The Neumann gap of a polyomino of 20 squares

· · · A · ·
· · B C D ·
· E F G H I
· · J K L ·
M N O P Q ·
R · S T · ·

With ∂ψ/∂n = 0 on the boundary of these 20 unit squares, the continuum −∇² has λ₁ = 0. Bound λ₂. Where is its eigenfunction steepest?

Bounds are rounded outwards (lower ones down, upper ones up). Widths come from the printed bounds.

Let m be the mean of ψ on a square. Over adjacent pairs, Σ(m − m′)² ≤ ∫|∇ψ|², and the variance within the squares is at most ∫|∇ψ|²/π². Adding the variances between and within them gives 1/λ₂ ≤ 1/a + 1/π², where a is the gap of the squares' graph Laplacian.

Dropping BF, DH, FJ, HL, OP, PQ and ST leaves a tree. Join every pair of squares by its path. By Cauchy–Schwarz, 20/a is at most the largest total length of the paths through one link.

link | smaller side | sizes | each side's summed distances to it | total length
GK | ABCDEFGHI | 9, 11 | 13, 24 | 9×11 + 11×13 + 9×24 = 458
JK | JMNORS | 6, 14 | 12, 28 | 6×14 + 14×12 + 6×28 = 420
JO | MNORS | 5, 15 | 7, 42 | 5×15 + 15×7 + 5×42 = 390
CG | ABCD | 4, 16 | 3, 41 | 4×16 + 16×3 + 4×41 = 276
NO | MNR | 3, 17 | 3, 58 | 3×17 + 17×3 + 3×58 = 276
MN | MR | 2, 18 | 1, 75 | 2×18 + 18×1 + 2×75 = 204
FG | EF | 2, 18 | 1, 45 | 2×18 + 18×1 + 2×45 = 144
GH | HI | 2, 18 | 1, 45 | 2×18 + 18×1 + 2×45 = 144
KL | LQ | 2, 18 | 1, 43 | 2×18 + 18×1 + 2×43 = 140
KP | PT | 2, 18 | 1, 43 | 2×18 + 18×1 + 2×43 = 140
MR | R | 1, 19 | 0, 93 | 19 + 93 = 112
EF | E | 1, 19 | 0, 63 | 19 + 63 = 82
HI | I | 1, 19 | 0, 63 | 19 + 63 = 82
OS | S | 1, 19 | 0, 63 | 19 + 63 = 82
LQ | Q | 1, 19 | 0, 61 | 19 + 61 = 80
PT | T | 1, 19 | 0, 61 | 19 + 61 = 80
AC | A | 1, 19 | 0, 59 | 19 + 59 = 78
BC | B | 1, 19 | 0, 59 | 19 + 59 = 78
CD | D | 1, 19 | 0, 59 | 19 + 59 = 78

So a ≥ 10/229 and λ₂ ≥ 0.0434. The full Laplacian has the diagonal (1, 2, 4, 2, 1, 4, 4, 4, 1, 3, 4, 3, 2, 2, 4, 4, 2, 1, 2, 2). With 0.157 taken off it, the pivots are 0.843, 1.84, 2.11, 1.37, 0.843, 1.93, 2.27, 2.13, 0.374, 1.79, 1.36, −2.07, 1.84, 1.30, 3.56, 4.40, 2.09, 0.020, 0.665, 0.0072. Only L's is negative, so a > 0.157 and λ₂ ≥ 0.154. From above, try a bilinear ψ with these corner values:

 ·  ·  · −9 −9  ·  ·
 ·  · −7 −8 −8 −8  ·
 · −5 −6 −6 −7 −7 −7
 · −5 −3 −3 −4 −6 −7
19 16  6  1 −1 −2  ·
20 17  8  4  1 −1  ·
20 21  6  5  4  ·  ·

Summed from A to T, ∫|∇ψ|² = (6 + 16 + 16 + 6 + 24 + 54 + 60 + 34 + 4 + 316 + 88 + 88 + 60 + 556 + 160 + 76 + 28 + 46 + 48 + 52)/6 = 869/3, ∫ψ² = (2604 + 1648 + 1900 + 2028 + 822 + 756 + 930 + 1312 + 1642 + 154 + 154 + 424 + 11694 + 5248 + 892 + 94 + 34 + 13708 + 1212 + 466)/36 = 23861/18 and ∫ψ = 2. Without its mean, ψ gives λ₂ ≤ 0.219. On triangles of diameter h, Crouzeix–Raviart elements with Liu's correction, and conforming linear ones, give these lower and upper bounds:

h | edges | lower | upper | width/upper | time
1 | 134 | 0.171 | 0.219 | 22% | 8 ms
1/2 | 508 | 0.183 | 0.203 | 9.9% | 30 ms
1/4 | 1976 | 0.1890 | 0.1963 | 3.7% | 50 ms
1/8 | 7792 | 0.1911 | 0.1940 | 1.5% | 0.4 s (also bounding λ₃ to λ₆)

As the last mesh also gives λ₃ ≥ 0.458, the level is simple. An accurate trial state spends these percentages of its kinetic energy in each square, uncertified:

 ·  ·  · <1  ·  ·
 ·  ·  1  1 <1  ·
 ·  1  4  3  2 <1
 ·  · 14  5  4  ·
 7 30 14  5  2  ·
 3  ·  2  2  ·  ·

J, N and O take 58% of it, on 15% of the area.